Ground-state bootstrap of coupled anharmonic modes

On the whole of ℝ², with ħ = 1, H = ½(p_x² + p_y²) + V and
  V = −x² + 0.5x⁴ + y⁴ + 0.5x − 0.25x²y² − 0.5xy³.
Bound the ground energy E₀ on both sides.

Bounds, including derived ones, are rounded outwards (lower ones down, upper ones up). Widths, growth factors and percentages come from the printed numbers, and keep two significant digits.

The partial derivatives of V are
  V_x = 2x³ − 0.5xy² − 0.5y³ − 2x + 0.5
  V_y = −0.5x²y − 1.5xy² + 4y³
Stationarity, ⟨[H, O]⟩ = 0, gives
  O = xp_x: ⟨p_x²⟩ = 2⟨x⁴⟩ − 0.5⟨x²y²⟩ − 0.5⟨xy³⟩ − 2⟨x²⟩ + 0.5⟨x⟩
  O = yp_y: ⟨p_y²⟩ = −0.5⟨x²y²⟩ − 1.5⟨xy³⟩ + 4⟨y⁴⟩
  O = p_x: 2⟨x³⟩ − 0.5⟨xy²⟩ − 0.5⟨y³⟩ − 2⟨x⟩ + 0.5 = 0
  O = p_y: −0.5⟨x²y⟩ − 1.5⟨xy²⟩ + 4⟨y³⟩ = 0
So E₀ = ⟨ε⟩, with ε = 1.5x⁴ − 0.75x²y² − 1.5xy³ + 3y⁴ − 2x² + 0.75x.

Every state has ⟨O†O⟩ ≥ 0, and the ground state also has ⟨O†[H, O]⟩ ≥ 0, as O cannot lower its energy. For O = ∂_x + W, with a polynomial W, these are ⟨P⟩ ≥ 0 and ⟨N⟩ ≥ 0, where
  P = xV_x + W² − W_x, N = ½V_xx − 2WV_x + 0.5|∇W|², and likewise in the other variables.

From below:
  O = ∂_x + 0.6 + 0.3x − 0.2y − 0.5x² + 0.2y²: P₁ = 2.25x⁴ − 0.7x²y² − 0.5xy³ + 0.04y⁴ − 0.3x³ + 0.2x²y + 0.12xy² − 0.08y³ − 2.51x² − 0.12xy + 0.28y² + 1.86x − 0.24y + 0.06
  O = ∂_y + 0.1 − 0.2x + y − 0.1x²: P₂ = 0.01x⁴ − 0.5x²y² − 1.5xy³ + 4y⁴ + 0.04x³ − 0.2x²y + 0.02x² − 0.4xy + y² − 0.04x + 0.2y − 0.99
  ε − 0.5P₁ − 0.5P₂ = 0.37x⁴ − 0.15x²y² − 0.5xy³ + 0.98y⁴ + 0.13x³ − 0.06xy² + 0.04y³ − 0.755x² + 0.26xy − 0.64y² − 0.16x + 0.02y + 0.465
This equals −0.22 + vᵀGv, where the positive pivots of G's Gaussian elimination show that it is a sum of squares:
  v = (y², xy, x², y, x, 1), G = [0.98, −0.25, −0.12, 0.02, −0.016, −0.34; −0.25, 0.09, 0, −0.014, 0.007, 0.13; −0.12, 0, 0.37, −0.007, 0.065, −0.39; 0.02, −0.014, −0.007, 0.04, 0, 0.01; −0.016, 0.007, 0.065, 0, 0.025, −0.08; −0.34, 0.13, −0.39, 0.01, −0.08, 0.685], pivots ≈ 0.98, 0.026, 0.32, 0.036, 0.010, 0.019
Hence E₀ ≥ −0.22.

From above:
  O = ∂_x + 2.2x: N₃ = −8.8x⁴ + 2.2x²y² + 2.2xy³ + 11.8x² − 0.25y² − 2.2x + 1.42
  O = ∂_y + 2.8y: N₄ = 2.8x²y² + 8.4xy³ − 22.4y⁴ − 0.25x² − 1.5xy + 6y² + 3.92
  −ε − 0.2N₃ − 0.2N₄ + 0.1V_x = 0.26x⁴ − 0.25x²y² − 0.62xy³ + 1.48y⁴ + 0.2x³ − 0.05xy² − 0.05y³ − 0.31x² + 0.3xy − 1.15y² − 0.51x − 1.018
This equals −1.85 + vᵀGv:
  v = (y², xy, x², y, x, 1), G = [1.48, −0.31, −0.21, −0.025, 0.06, −0.63; −0.31, 0.17, 0, −0.085, −0.02, 0.17; −0.21, 0, 0.26, 0.02, 0.1, −0.23; −0.025, −0.085, 0.02, 0.11, −0.02, 0; 0.06, −0.02, 0.1, −0.02, 0.15, −0.255; −0.63, 0.17, −0.23, 0, −0.255, 0.832], pivots ≈ 1.5, 0.11, 0.21, 0.030, 0.087, 0.040
Hence E₀ ≤ 1.85.

Give weight 1 to x and y and weight 2 to each momentum. Both conditions, for all O up to a total weight, and stationarity, for products of two such O, form a semidefinite program in the moments. Its least and greatest ⟨H⟩ bound E₀, and its duals are checked exactly. The width between the bounds is relative to the zero-point energy, E₀ − min V ≈ 1.62.

constraints | free moments | lower | upper | width | seconds
⟨V⟩ with position moments only | 14 | −1.1460 | none | — | 0.02
weight 2, without ⟨O†[H, O]⟩ ≥ 0 | 11 | −0.12 | none | — | 0.02
weight 2 (8 operators) | 17 | −0.12 | 1.44 | 0.96 | 0.04
weight 3 (16 operators) | 35 | 0.450 | 0.65 | 0.12 | 0.1
weight 4 (30 operators) | 52 | 0.47817 | 0.497 | 0.012 | 0.4
weight 5 (50 operators) | 85 | 0.4785945 | 0.47875 | 9.6×10⁻⁵ | 2
weight 6 (80 operators) | 115 | 0.47859777 | 0.47859871 | 5.8×10⁻⁷ | 12
weight 7 (120 operators) | 167 | 0.47859783 | 0.47859785 | 1.2×10⁻⁸ | 64

Trial states give E₀ ≤ 0.493 (Hartree product) and E₀ ≤ 0.47859785 (44 oscillator states a variable). The bootstrap's upper bound passes the first at weight 5.

With constraints left out at weight 5, each bound's distance from the opposite end of the best interval, [0.47859783, 0.47859785], grows by the factor in brackets:

restriction | lower | upper
no product of two momenta | 0.47847 (×38) | 0.4836 (×33)
⟨O†O⟩ only without momenta | 0.47769 (×270) | 0.491 (×82)
⟨O†[H, O]⟩ ≥ 0 only to weight 4, stationarity kept | 0.47817 (×130) | 0.497 (×120)
no O of weight 5 acts on x | 0.47819 (×120) | 0.496 (×110)
no O of weight 5 acts on y | 0.478546 (×15) | 0.4805 (×13)

The same constraints bound other means. The further columns are uncertified.

mean of | certified at weight 5 | a loose optimum at weight 2, without ⟨O†[H, O]⟩ ≥ 0 | Hartree product state
x | [−0.68377, −0.68345] | −0.100 | −0.69
y | [−0.11435, −0.11429] | −0.019 | −0.10
x² | [0.89108, 0.89133] | 1.25 | 0.88
y² | [0.33081, 0.33084] | 0.52 | 0.32
xy | [0.12437, 0.12444] | 0.20 | 0.071
x⁴ | [1.54616, 1.54676] | 1.61 | 1.52
p_x² | [0.74485, 0.74536] | 0.21 | 0.75

The variance of y is at least 0.317, so the dipole sum rule makes its polarizability at least 4 × 0.317² ≥ 0.401. A Gaussian with variances 0.29 and 0.29, centred at (−0.76, −0.11), gives E₀ ≤ 0.582, above the best upper bound by 6.4% of the zero-point energy. The harmonic approximation min V + ½Σω, with min V ≈ −1.146 and ω ≈ 1.43, 2.60, gives 0.869, which is provably too high.